Temple–Kato bounds from the top down for a hindered plane rotor

(a) A plane rotor has H = −d²/dθ² + V with V = (1/10) cos θ − (1/2) cos 2θ, on 2π-periodic functions and in units of its rotational constant. E₀ < E₁ < … are its levels among states even in θ. Starting from a crude lower bound on E₂, enclose E₁ and then E₀.
(b) As in (a), with V = (1/5) cos θ − (1/2) cos 2θ.
(c) As in (a), with V = cos θ − (1/2) cos 2θ.

Bounds are rounded outwards (lower ones down, upper ones up), and energy variances are rounded up. Gaps and percentages come from the rounded numbers as printed.

(a) With c = cos θ ∈ [−1, 1], V = −c² + c/10 + 1/2.

Without V, level n is n². Since
  V + 3/5 = −c² + c/10 + 11/10 = (c + 1)(11/10 − c) ≥ 0
min–max gives E₂ ≥ 4 − 3/5 = 17/5.

Write η for a state's mean energy and σ² for its variance. For χ = c, (H − 1)χ = −c³ + c²/10 + c/2. Averaging over the normalized measure, ⟨cⁿ⁺²⟩/⟨cⁿ⟩ = (n + 1)/(n + 2) and odd moments vanish, so ⟨c²⟩ = 1/2, ⟨c⁴⟩ = 3/8 and ⟨c⁶⟩ = 5/16. Then
  ‖χ‖² = ⟨c²⟩ = 1/2
  (χ, (H − 1)χ) = ⟨−c⁴ + c³/10 + c²/2⟩ = −3/8 + 1/4 = −1/8
  ‖(H − 1)χ‖² = ⟨c⁶ − c⁵/5 − 99c⁴/100 + c³/10 + c²/4⟩ = 5/16 − 297/800 + 1/8 = 53/800
so η₁ = 1 + (−1/8)/(1/2) = 3/4 and σ₁² = (53/800)/(1/2) − (1/4)² = 7/100. As (H − E₁)(H − 17/5) ≥ 0, E₁ ≥ 3/4 − (7/100)/(17/5 − 3/4) = 767/1060 > 0.72358.

Now E₁ ≥ 7/10 serves in Temple's inequality for the lowest level. For ψ = 1 − c/10 + 3c²/10, Hψ = −3c⁴/10 + 13c³/100 + 17c²/50 − c/20 − 1/10. With ⟨c⁸⟩ = 35/128 as well,
  ‖ψ‖² = ⟨9c⁴/100 − 3c³/50 + 61c²/100 − c/5 + 1⟩ = 27/800 + 61/200 + 1 = 1071/800
  (ψ, Hψ) = ⟨−9c⁶/100 + 69c⁵/1000 − 211c⁴/1000 + 81c³/1000 + 63c²/200 − c/25 − 1/10⟩ = −9/320 − 633/8000 + 63/400 − 1/10 = −199/4000
  ‖Hψ‖² = ⟨9c⁸/100 − 39c⁷/500 − 1871c⁶/10000 + 74c⁵/625 + 813c⁴/5000 − 3c³/50 − 131c²/2000 + c/100 + 1/100⟩ = 63/2560 − 1871/32000 + 2439/40000 − 131/4000 + 1/100 = 1397/320000
so η = (−199/4000)/(1071/800) = −199/5355 and σ² = (1397/320000)/(1071/800) − (199/5355)² < 0.00188. Thus E₀ ≥ −199/5355 − 0.00188/(7/10 + 199/5355) > −0.03972.

Since E₀ ≤ −199/5355, also (H + 199/5355)(H − E₁) ≥ 0, and χ gives Kato's E₁ ≤ 3/4 + (7/100)/(3/4 + 199/5355) < 0.83893.

So −0.03972 ≤ E₀ ≤ −0.03716, a gap of 0.46% of the zero-point energy (0.562). Numerically (uncertified) E₀ ≈ −0.038233. On the same scale the lower bound misses it by 0.26%, and the upper by 0.19%. The interval 0.72358 ≤ E₁ ≤ 0.83893, around the numerical 0.749002, is 15% of the numerical spacing.

(b) With c = cos θ ∈ [−1, 1], V = −c² + c/5 + 1/2.

Without V, level n is n². Since
  V + 7/10 = −c² + c/5 + 6/5 = (c + 1)(6/5 − c) ≥ 0
min–max gives E₂ ≥ 4 − 7/10 = 33/10.

For χ = c, (H − 1)χ = −c³ + c²/5 + c/2. Averaging over the normalized measure, ⟨cⁿ⁺²⟩/⟨cⁿ⟩ = (n + 1)/(n + 2) and odd moments vanish, so ⟨c²⟩ = 1/2, ⟨c⁴⟩ = 3/8 and ⟨c⁶⟩ = 5/16. Then
  ‖χ‖² = ⟨c²⟩ = 1/2
  (χ, (H − 1)χ) = ⟨−c⁴ + c³/5 + c²/2⟩ = −3/8 + 1/4 = −1/8
  ‖(H − 1)χ‖² = ⟨c⁶ − 2c⁵/5 − 24c⁴/25 + c³/5 + c²/4⟩ = 5/16 − 9/25 + 1/8 = 31/400
so η₁ = 1 + (−1/8)/(1/2) = 3/4 and σ₁² = (31/400)/(1/2) − (1/4)² = 37/400. As (H − E₁)(H − 33/10) ≥ 0, E₁ ≥ 3/4 − (37/400)/(33/10 − 3/4) = 182/255 > 0.7137.

Now E₁ ≥ 7/10 serves in Temple's inequality for the lowest level. For ψ = 1 − c/3 + c²/3, Hψ = −c⁴/3 + 2c³/5 + 13c²/30 − 3c/10 − 1/6. With ⟨c⁸⟩ = 35/128 as well,
  ‖ψ‖² = ⟨c⁴/9 − 2c³/9 + 7c²/9 − 2c/3 + 1⟩ = 1/24 + 7/18 + 1 = 103/72
  (ψ, Hψ) = ⟨−c⁶/9 + 11c⁵/45 − 29c⁴/90 + 7c³/45 + 43c²/90 − 11c/45 − 1/6⟩ = −5/144 − 29/240 + 43/180 − 1/6 = −1/12
  ‖Hψ‖² = ⟨c⁸/9 − 4c⁷/15 − 29c⁶/225 + 41c⁵/75 + 53c⁴/900 − 59c³/150 − 49c²/900 + c/10 + 1/36⟩ = 35/1152 − 29/720 + 53/2400 − 49/1800 + 1/36 = 367/28800
so η = (−1/12)/(103/72) = −6/103 and σ² = (367/28800)/(103/72) − (6/103)² < 0.00552. Thus E₀ ≥ −6/103 − 0.00552/(7/10 + 6/103) > −0.0656.

Since E₀ ≤ −6/103, also (H + 6/103)(H − E₁) ≥ 0, and χ gives Kato's E₁ ≤ 3/4 + (37/400)/(3/4 + 6/103) = 389/450 < 0.8645.

So −0.0656 ≤ E₀ ≤ −0.0582, a gap of 1.2% of the zero-point energy (0.641). Numerically (uncertified) E₀ ≈ −0.05912. On the same scale the lower bound misses it by 1.0%, and the upper by 0.14%. The interval 0.7137 ≤ E₁ ≤ 0.8645, around the numerical 0.76802, is 18% of the numerical spacing. Note that η₁ ≈ 0.75000 lies below E₁, so it is no upper bound.

(c) With c = cos θ ∈ [−1, 1], V = −c² + c + 1/2.

Without V, level n is n². Since
  V + 3/2 = −c² + c + 2 = (c + 1)(2 − c) ≥ 0
min–max gives E₂ ≥ 4 − 3/2 = 5/2.

For χ = 1/2 + c, (H − 1)χ = −c³ + c²/2 + c − 1/4. Averaging over the normalized measure, ⟨cⁿ⁺²⟩/⟨cⁿ⟩ = (n + 1)/(n + 2) and odd moments vanish, so ⟨c²⟩ = 1/2, ⟨c⁴⟩ = 3/8 and ⟨c⁶⟩ = 5/16. Then
  ‖χ‖² = ⟨c² + c + 1/4⟩ = 1/2 + 1/4 = 3/4
  (χ, (H − 1)χ) = ⟨−c⁴ + 5c²/4 + c/4 − 1/8⟩ = −3/8 + 5/8 − 1/8 = 1/8
  ‖(H − 1)χ‖² = ⟨c⁶ − c⁵ − 7c⁴/4 + 3c³/2 + 3c²/4 − c/2 + 1/16⟩ = 5/16 − 21/32 + 3/8 + 1/16 = 3/32
so η₁ = 1 + (1/8)/(3/4) = 7/6 and σ₁² = (3/32)/(3/4) − (1/6)² = 7/72. As (H − E₁)(H − 5/2) ≥ 0, E₁ ≥ 7/6 − (7/72)/(5/2 − 7/6) = 35/32 > 1.0937.

Now E₁ ≥ 13/12 serves in Temple's inequality for the lowest level. For ψ = 1 − c + c²/2, Hψ = −c⁴/2 + 3c³/2 + c²/4 − c/2 − 1/2. With ⟨c⁸⟩ = 35/128 as well,
  ‖ψ‖² = ⟨c⁴/4 − c³ + 2c² − 2c + 1⟩ = 3/32 + 1 + 1 = 67/32
  (ψ, Hψ) = ⟨−c⁶/4 + 5c⁵/4 − 15c⁴/8 + c³ + c²/2 − 1/2⟩ = −5/64 − 45/64 + 1/4 − 1/2 = −33/32
  ‖Hψ‖² = ⟨c⁸/4 − 3c⁷/2 + 2c⁶ + 5c⁵/4 − 15c⁴/16 − 7c³/4 + c/2 + 1/4⟩ = 35/512 + 5/8 − 45/128 + 1/4 = 303/512
so η = (−33/32)/(67/32) = −33/67 and σ² = (303/512)/(67/32) − (33/67)² < 0.0401. Thus E₀ ≥ −33/67 − 0.0401/(13/12 + 33/67) > −0.5180.

Since E₀ ≤ −33/67, also (H + 33/67)(H − E₁) ≥ 0, and χ gives Kato's E₁ ≤ 7/6 + (7/72)/(7/6 + 33/67) = 3269/2668 < 1.2253.

So −0.5180 ≤ E₀ ≤ −0.4925, a gap of 2.6% of the zero-point energy (1.00). Numerically (uncertified) E₀ ≈ −0.50000. On the same scale the lower bound misses it by 1.8%, and the upper by 0.75%. The interval 1.0937 ≤ E₁ ≤ 1.2253, around the numerical 1.14737, is 8.0% of the numerical spacing.